Counting the levels of the Cornell potential for strangeonium

In the continuum in three dimensions, H = −2∇² + V(r), in GeV and GeV⁻¹, for two quarks of mass 0.5, with V(r) = −0.4/r + 0.2r. For E = 3.2, 2.6 and 2, limit the number N(ℓ) of levels below E with angular momentum ℓ, and the total Σ(2ℓ + 1)N(ℓ).

Limits and their constants are rounded outwards to the digits shown (lower ones down, upper ones up), before being turned into whole counts. The tables' limits and the percentages come from the printed numbers.

In t = ln r, N(ℓ) counts the levels of −d²/dt² − q below −λ², where λ = ℓ + ½ and q = r²(E − V)/2. At E = 3.2, q = 0.1r(2 + 16r − r²), which peaks at r ≈ 11 and vanishes at 16.1. As q ≤ 62.83 ≤ 8.5², only ℓ ≤ 7 can count (Hardy). Each nodal interval needs its own share of ∫q₊^p dt, where q₊ = max(q, 0) (Bargmann for p = 1, otherwise Glaser–Martin–Grosse–Thirring):
∫q₊ dt ≈ 71.479, times 1/2, gives N ≤ 35.74/λ
∫q₊² dt ≈ 3019.8, times 3/16, gives N ≤ 566.3/λ³
∫q₊⁴ dt ≈ 8218300, times 945/8192, gives N ≤ 948100/λ⁷
∫√q₊ dt ≈ 14.173, times 2/π, gives N ≤ 9.03, as V is monotonic (Calogero–Cohn)
Solvable wells in t, with y ∝ r^b, give both limits. Morse's c + A(2y − y²) has ⌈(√A − √(λ² − c))/|b| − ½⌉ levels. A negative count means none. Interval arithmetic proves:
(a) Aimed at ℓ = 0, y = (r/11)² allows q ≥ 62(2y − y²), so N ≥ ⌈3.437 − λ/2⌉.
(b) Aimed at ℓ = 0, y = (r/11)^(3/2) allows q ≤ 0.01 + 64(2y − y²), so N ≤ ⌈29/6 − 2√(λ² − 0.01)/3⌉.
The table has the three integral limits that depend on λ, which are to be rounded down, and the lettered ones, which are to be rounded up. Then come the range that all the limits prove, Calogero and Cohn's included, and the true N from a validated node count.
ℓ | p=1 | p=2 | p=4 | (a) | (b) | proved | N
0 | 71.5 | 4540 | 122000000 | 3.18 | 4.51 | 4–5 | 4
1 | 23.9 | 168 | 55500 | 2.68 | 3.84 | 3–4 | 4
2 | 14.3 | 36.3 | 1560 | 2.18 | 3.17 | 3–4 | 3
3 | 10.3 | 13.3 | 148 | 1.68 | 2.51 | 2–3 | 3
4 | 7.95 | 6.22 | 25.4 | 1.18 | 1.84 | 2 | 2
5 | 6.50 | 3.41 | 6.23 | 0.68 | 1.17 | 1–2 | 1
6 | 5.50 | 2.07 | 1.94 | 0.18 | 0.51 | 1 | 1
7 | 4.77 | 1.35 | 0.72 | −0.32 | −0.16 | 0 | 0
The total, 94, is bracketed by 4 + 9 + 15 + 14 + 18 + 11 + 13 = 84 and 5 + 12 + 20 + 21 + 18 + 22 + 13 = 111. For ℓ ≤ 7, Bargmann alone allows 534, and all the integrals 244. Numerically, as λ rises from ½, N drops at λ ≈ 1.75, 3.55, 5.32 and 7.06. These have Σλ ≈ 17.68 and Σλ³ ≈ 552.6, which are 49% and 98% of their Lieb–Thirring limits, 35.74 and 566.3.

At E = 2.6, q = 0.1r(2 + 13r − r²), which peaks at r ≈ 8.7 and vanishes at 13.2. As q ≤ 34.29 ≤ 6.5², only ℓ ≤ 5 can count. The integrals are about 39.232, 903.08, 731810 and 10.600, so N ≤ 19.62/λ, 169.4/λ³, 84420/λ⁷ and 6.75.
(a) Aimed at ℓ = 0, y = (r/8.7)² allows q ≥ 34(2y − y²), so N ≥ ⌈2.415 − λ/2⌉.
(b) Aimed at ℓ = 0, y = (r/8.7)^(3/2) allows q ≤ 0.01 + 35(2y − y²), so N ≤ ⌈3.445 − 2√(λ² − 0.01)/3⌉.
ℓ | p=1 | p=2 | p=4 | (a) | (b) | proved | N
0 | 39.3 | 1360 | 10900000 | 2.16 | 3.12 | 3–4 | 3
1 | 13.1 | 50.2 | 4950 | 1.66 | 2.45 | 2–3 | 2
2 | 7.85 | 10.9 | 139 | 1.16 | 1.78 | 2 | 2
3 | 5.61 | 3.96 | 13.2 | 0.66 | 1.12 | 1–2 | 1
4 | 4.36 | 1.86 | 2.26 | 0.16 | 0.45 | 1 | 1
5 | 3.57 | 1.02 | 0.56 | −0.34 | −0.22 | 0 | 0
The total, 35, is bracketed by 3 + 6 + 10 + 7 + 9 = 35 and 4 + 9 + 10 + 14 + 9 = 46.

At E = 2, q = 0.2r + r² − 0.1r³, which peaks at r ≈ 6.8 and vanishes at 10.2. As q ≤ 16.16 ≤ 4.5², only ℓ ≤ 3 can count. The integrals are about 18.6864, 202.0265, 36316 and 7.4323, so N ≤ 9.344/λ, 37.88/λ³, 4190/λ⁷ and 4.74.
(a) Aimed at ℓ = 0, y = (r/6.8)² allows q ≥ 16(2y − y²), so N ≥ ⌈1.500 − λ/2⌉.
(b) Aimed at ℓ = 0, y = (r/6.8)^(3/2) allows q ≤ 0.01 + 17(2y − y²), so N ≤ ⌈2.249 − 2√(λ² − 0.01)/3⌉.
ℓ | p=1 | p=2 | p=4 | (a) | (b) | proved | N
0 | 18.7 | 304 | 537000 | 1.25 | 1.93 | 2 | 2
1 | 6.23 | 11.3 | 246 | 0.75 | 1.26 | 1–2 | 1
2 | 3.74 | 2.43 | 6.87 | 0.25 | 0.59 | 1 | 1
3 | 2.67 | 0.89 | 0.66 | −0.25 | −0.08 | 0 | 0
The total, 10, is bracketed by 2 + 3 + 5 = 10 and 2 + 6 + 5 = 13.